Entropy of the five-colouring problem on a two-dimensional net with coordination 5 and 6

The infinite net has sites A, B and C in each cell (x,y). The bonds are A–B, A–B(0,−1), A–B(0,1), A–C(−1,−1), A–C(−1,1), B–B(0,1), B–C, C–C(0,1) and their translates, where a bare letter means cell 0. Each site has one of the colours a, b, c, d, e, and δᵢⱼ is 1 for equal colours and 0 otherwise. The Boltzmann weight has a factor (1 − δᵢⱼ) for each bond. Z sums these weights on a box of N sites with free boundaries. Bound p = lim (ln Z)/N, the entropy per site.

Bounds are rounded outwards (lower ones down, upper ones up). Gaps and percentages come from the printed numbers.

Label sublattices by y mod 2, and give the states a, b, c, d, e independent probabilities (0, 1/2, 0, 1/2, 0) on A₀; (0, 1/2, 1/2, 0, 0) on A₁; (1, 0, 0, 0, 0) on B₀; (0, 0, 0, 0, 1) on B₁; (0, 0, 0, 1/2, 1/2) on C₀; (1/2, 0, 1/2, 0, 0) on C₁, which breaks no exclusion. No state has an entropy above p, so p ≥ 0.4620.

Order the sites by y, then x, then letter, and write the weight as a product of one factor W per site, which depends on that site and on a few earlier ones, its shield. Summing over the last site turns its W into a number R(shield), and so on backwards, so each site multiplies Z by between min R and max R. Moving a positive factor from some sites in one W to their translates in another leaves p unchanged, and can make R more even. Each site is numbered 0, and its shield 1, 2, … is the first k of its list, but always includes those before the semicolon, with which it interacts.
A: B(0,−1), C(−1,−1); C(−1,0), A(0,−1), C(0,−1), A(1,−1), B(−1,0), A(−1,0)
B: A, B(0,−1), A(0,−1); C(−1,0), C(0,−1), A(1,−1), B(1,−1), B(−1,0)
C: B, A(1,−1), C(0,−1); B(1,−1), A, C(1,−1), C(−1,0), A(2,−1)
Shield states are listed up to permuting the colours. States that break an exclusion within the shield cannot occur, and are left out.

With nothing moved, only the sites that interact with site 0 matter.
A: W = (1 − δ₀₁)(1 − δ₀₂), so R(aa) = 4, R(ab) = 3.
B: With the exclusion already obeyed on 1–2 and 2–3, W = (1 − δ₀₁)(1 − δ₀₂)(1 − δ₀₃), so R(aba) = 3, R(abc) = 2.
C: W = (1 − δ₀₁)(1 − δ₀₂)(1 − δ₀₃), so R(aaa) = 4, R(aab) = R(aba) = R(abb) = 3, R(abc) = 2.
Hence 3 × 2 × 2 ≤ e^(3p) ≤ 4 × 3 × 4, and 0.828 ≤ p ≤ 1.291.

At k = 3, move factors from 2,3 of C to 0,3 of A.
A: With the exclusion already obeyed on 2–3, W = (1 − δ₀₁)(1 − δ₀₂) · (4/3)^δ₀₃, so R(aab) = 4/3 + 3 = 13/3, R(aba) = 3, R(abc) = 4/3 + 2 = 10/3.
B: With the exclusion already obeyed on 1–2 and 2–3, W = (1 − δ₀₁)(1 − δ₀₂)(1 − δ₀₃), so R(aba) = 3, R(abc) = 2.
C: W = (1 − δ₀₁)(1 − δ₀₂)(1 − δ₀₃) · (3/4)^δ₂₃, so R(aaa) = R(aab) = R(aba) = 4×3/4 = 3, R(abb) = 3×3/4 = 9/4, R(abc) = 2.
Hence 3 × 2 × 2 ≤ e^(3p) ≤ 13/3 × 3 × 3, and 0.828 ≤ p ≤ 1.222.

At k = 4, move factors from 2,4 of A to 3,0 of A; 1,2 of A to 0,4 of B; 1,3 of B to 0,4 of A; 1,4 of B to 0,3 of A; 2,4 of B to 4,0 of C and 2,3 of C to 0,3 of A.
A: With the exclusion already obeyed on 2–3, 1–4 and 3–4, W = (1 − δ₀₁)(1 − δ₀₂) · (6/7)^(δ₀₃ − δ₂₄) · (7/9)^δ₁₂ · (3/2)^δ₀₄ · (7/8)^δ₀₃ · (4/3)^δ₀₃, and R = 3×7/9 + 7/6 = 7/2 always.
B: With the exclusion already obeyed on 1–2, 2–3 and 3–4, W = (1 − δ₀₁)(1 − δ₀₂)(1 − δ₀₃) · (9/7)^δ₀₄ · (2/3)^δ₁₃ · (8/7)^δ₁₄ · (9/8)^δ₂₄, so R(abab) = R(abcb) = 3×3/4 = 9/4, R(abac) = 6/7 + 2×2/3 = 46/21, R(abca) = R(abcd) = 2×8/7 = 16/7.
C: With the exclusion already obeyed on 2–4, W = (1 − δ₀₁)(1 − δ₀₂)(1 − δ₀₃) · (8/9)^δ₀₄ · (3/4)^δ₂₃, so R(aaab) = 35/12, R(aabb) = R(abaa) = 3, R(aabc) = R(abac) = 26/9, R(abba) = 9/4, R(abbc) = 13/6, R(abca) = R(abcc) = 2, R(abcd) = 8/9 + 1 = 17/9.
Hence 7/2 × 46/21 × 17/9 ≤ e^(3p) ≤ 7/2 × 16/7 × 3, and 0.890 ≤ p ≤ 1.060.

Next, arbitrary moved factors are optimized for each side separately, the lower one by a local search. The upper bound is then the Markov entropy decomposition, which replaces the entropy per site by that of a site given its shield. Gaps are relative to Δ ≈ 0.979, the midpoint of the best bounds.
k | shield states | p ≥ | p ≤ | gap/Δ | time
2 | 9 | 0.828 | 1.291 | 47% | 0.06 s
3 | 10 | 0.828 | 1.222 | 40% | 0.06 s
4 | 20 | 0.914 | 1.047 | 14% | 0.07 s
5 | 57 | 0.935 | 1.047 | 11% | 0.09 s
6 | 218 | 0.940 | 1.006 | 6.7% | 0.1 s
7 | 866 | 0.951 | 0.996 | 4.6% | 0.3 s
8 | 3,638 | 0.970 | 0.987 | 1.7% | 5 s

Adding A(0,−1) for A, C(−1,0) for B and B(1,−1) for C at k = 4 divides the gap by 3.0, while adding C(−1,0) for A at k = 3 removes 15% of it. The Bethe approximation, 1.0144, lies 2.8% of Δ above the best upper bound. At k = 6, the upper bound is 1.291 with nothing moved, no better with one-site factors, 1.033 with pairs, 1.010 with triples and 1.006 with four-site factors, as with all factors.